Boundary terms in a cluster bound for the site-dependent Hubbard model on the two-leg ladder with flux π at n = 1

Spin-½ electrons move on an infinite one-dimensional lattice with sites A, B, C and D in each cell. Each cell's bonds, with the far end's cell offset in brackets, are of two types:
  α: A–C, C–A(1), with t = 1; B–D, D–B(1), with t = −1
  β (rungs): A–B, C–D, with t = 1
Each site has three bonds.

  H = −Σ_bonds t T_ij + Σ_sites (U/2) q_i²,

with T_ij = Σ_σ (c†_iσ c_jσ + h.c.) and q_i = n_i − 1. Here U = 0 on A and D; U = 2 on B and C. There is n = 1 electron per site, and e is the ground-state energy per site.

Take the cluster A0 B0 C0 D0 A1, with sites numbered 1 to 5 in that order. Sites are named by position, so B1 is site B of cell 1. Which equalities between the means of equivalent operators raise its lower bound on e most, starting from equal weights?

Bounds are rounded outwards (lower ones down, upper ones up), and a tiny safety margin can shift even round values. Gaps and percentages come from the printed numbers.

Averaging a ground state over the lattice's symmetries keeps its energy and gives equivalent terms equal means. The equivalent sites are A ~ D and B ~ C. Symmetries may change signs of c, so within a type a hopping on a bond of opposite t counts with a minus sign. So if a cluster operator h has the same total coefficient, for each type of term, as one cell of H, then 4e = ⟨h⟩, which is at least the lowest level λ of h over all sectors of particle number and Sᶻ. Particle–hole symmetry makes a chemical potential unnecessary. A cluster's means refer to the lowest state of h, or to a mixture if there are several. The cluster has the bonds α 13 24 35, β 12 34. Equal weights give
  h = −(4/3)(T_13 + T_35) + (4/3) T_24 − (T_12 + T_34) + (q_2² + q_3²),
and e ≥ −1.6672. The largest sector has 100 states. Some of the means that should agree are (uncertified)
  q_2² 0.426, q_3² 0.442;
  T_13 1.241, −T_24 1.582, T_35 1.241;
  T_12 1.187, T_34 0.931.

Upper bounds come from trial states. Uncorrelated sites, filled at random so as to minimize just the on-site terms, have energy 0. A Hartree–Fock state with no appreciable local spins and about equal densities on equivalent sites gives e ≤ −1.4276. Matrix-product states of bond dimension 16, 40 and 100 give e ≤ −1.4257, −1.4451 and −1.4464. A gap is the distance from a lower bound to −1.4464, relative to the energy 1.4464 gained over the uncorrelated sites.

If operators F and G are equivalent in the lattice, a multiple of F − G may be added to h, and the best one forces ⟨F⟩ = ⟨G⟩. The sign changes can also make a mean vanish. Such operators are left out here, although forcing them to zero may gain more than any of these relations. We write S_i for the spin at i, X_ij = Σ_σ (c†_iσ c_jσ + h.c.)(n_i,−σ − ½), Y_ij = Σ_σ (c†_iσ c_jσ + h.c.)(n_i,−σ − n_j,−σ)² and S_ij = ½ c†_i σ c_j + h.c. (σ being the Pauli matrices). For the five types of operator whose means disagree most, among simple ones on up to three orbitals, imposing just the most violated relation gives
  −Y_24 − Y_13, with mean 0.434: e ≥ −1.6353;
  −T_24 − T_13, with mean 0.341: e ≥ −1.6318;
  T_12 − T_34, with mean 0.256: e ≥ −1.6491;
  Y_12 − Y_34, with mean 0.240: e ≥ −1.6531;
  −q_4² T_13 − q_1² T_24, with mean 0.233: e ≥ −1.6616.
Each step below makes such trials and keeps the best, reoptimizing all coefficients. An arrow is a translation, and ~ another symmetry.
step | F | G | their sites | ⟨F⟩, ⟨G⟩ before | both after | lower bound | its rise as a share of the starting gap
1 | −T_24 | T_13 | B0 D0 ~ A0 C0 | 1.582, 1.241 | 1.379 | −1.6318 | 16%
2 | Y_12 | Y_34 | A0 B0 ~ C0 D0 | 0.944, 0.597 | 0.690 | −1.5991 | 15%
3 | T_13 | T_35 | A0 C0 ~ C0 A1 | 1.457, 0.860 | 1.205 | −1.5574 | 19%
4 | S_2·S_14 | −S_3·S_45 | B0 A0 D0 ~ C0 D0 A1 | 0.545, 0.234 | 0.270 | −1.5347 | 10%
5 | −Y_24 | Y_35 | B0 D0 ~ C0 A1 | 0.980, 0.807 | 0.831 | −1.5297 | 2.3%
6 | q_3² q_5² | q_2² q_4² | C0 A1 ~ B0 D0 | 0.329, 0.214 | 0.226 | −1.5279 | 0.8%
7 | T_12 | T_34 | A0 B0 ~ C0 D0 | 1.158, 1.066 | 1.104 | −1.5232 | 2.1%
8 | q_4² | q_5² | D0 ~ A1 | 0.512, 0.360 | 0.464 | −1.5060 | 7.8%
9 | q_3² | q_2² | C0 ~ B0 | 0.430, 0.394 | 0.429 | −1.5001 | 2.7%
10 | X_14 | −X_41 | A0 D0 ~ D0 A0 | 0.034, −0.034 | −0.004 | −1.5001 | 0%
11 | −X_45 | X_54 | D0 A1 ~ A1 D0 | 0.055, −0.046 | 0.012 | −1.5001 | 0%

At step 3 the largest mismatch, 0.872 between q_5² T_13 and q_1² T_35, would have gained almost nothing, against 0.0417 for the one kept. Steps 2, 4, 5, 6, 8, 10 and 11 bring in operators that h did not contain. Rounded to three decimals, which removes steps 2, 4, 5, 6, 8, 10 and 11, the final certificate adds to h
  1.333(−T_24 − T_13) + 0.667(T_13 − T_35) + (T_12 − T_34) + (q_3² − q_2²).
With 0, 1, 2, … electrons the lowest levels are about 2.00, −2.61, −6.000, −6.000, −6.000, −6.000, −6.000, −6.000, −6.000, −2.61, 2.00. The proved minimum gives e ≥ −6.0002/4 ≥ −1.5001.

Optimizing the weights of H's terms imposes 4 relations and gives −1.5001. Whole families, with P_ij = c†_i↑ c†_i↓ c_j↓ c_j↑ + h.c. and R_kij = c†_k↑ c†_k↓ (c_i↓ c_j↑ + c_j↓ c_i↑) + h.c., add next to nothing to that. The trials were of q_i², q_i q_j, S_i·S_j, P_ij, X_ij, Y_ij, q_i² q_j², q_k T_ij, S_k·S_ij, R_kij, q_k² T_ij and q_k² S_i·S_j, alone and in combination.

The gap 0.0537 of the best bound splits among the terms of H by the difference of their uncertified means (each T as on the first bond of its type):
term | coefficient per site | mean in the bound | in the best trial state | part of the gap
q_i² on B and C | 0.5 | 0.4286 | 0.4251 | −0.0018
T_ij on α bonds | −1 | 1.1429 | 1.0238 | 0.1191
T_ij on β bonds | −0.5 | 1.1429 | 1.2703 | −0.0637
These approximate parts add up to 0.0536.

Result: −1.5001 ≤ e ≤ −1.4464, a gap of 3.7%. The lower bound comes from step 11, as worked above. The best mean-field energy found, −1.4276, is too high by 0.0188 to 0.0725.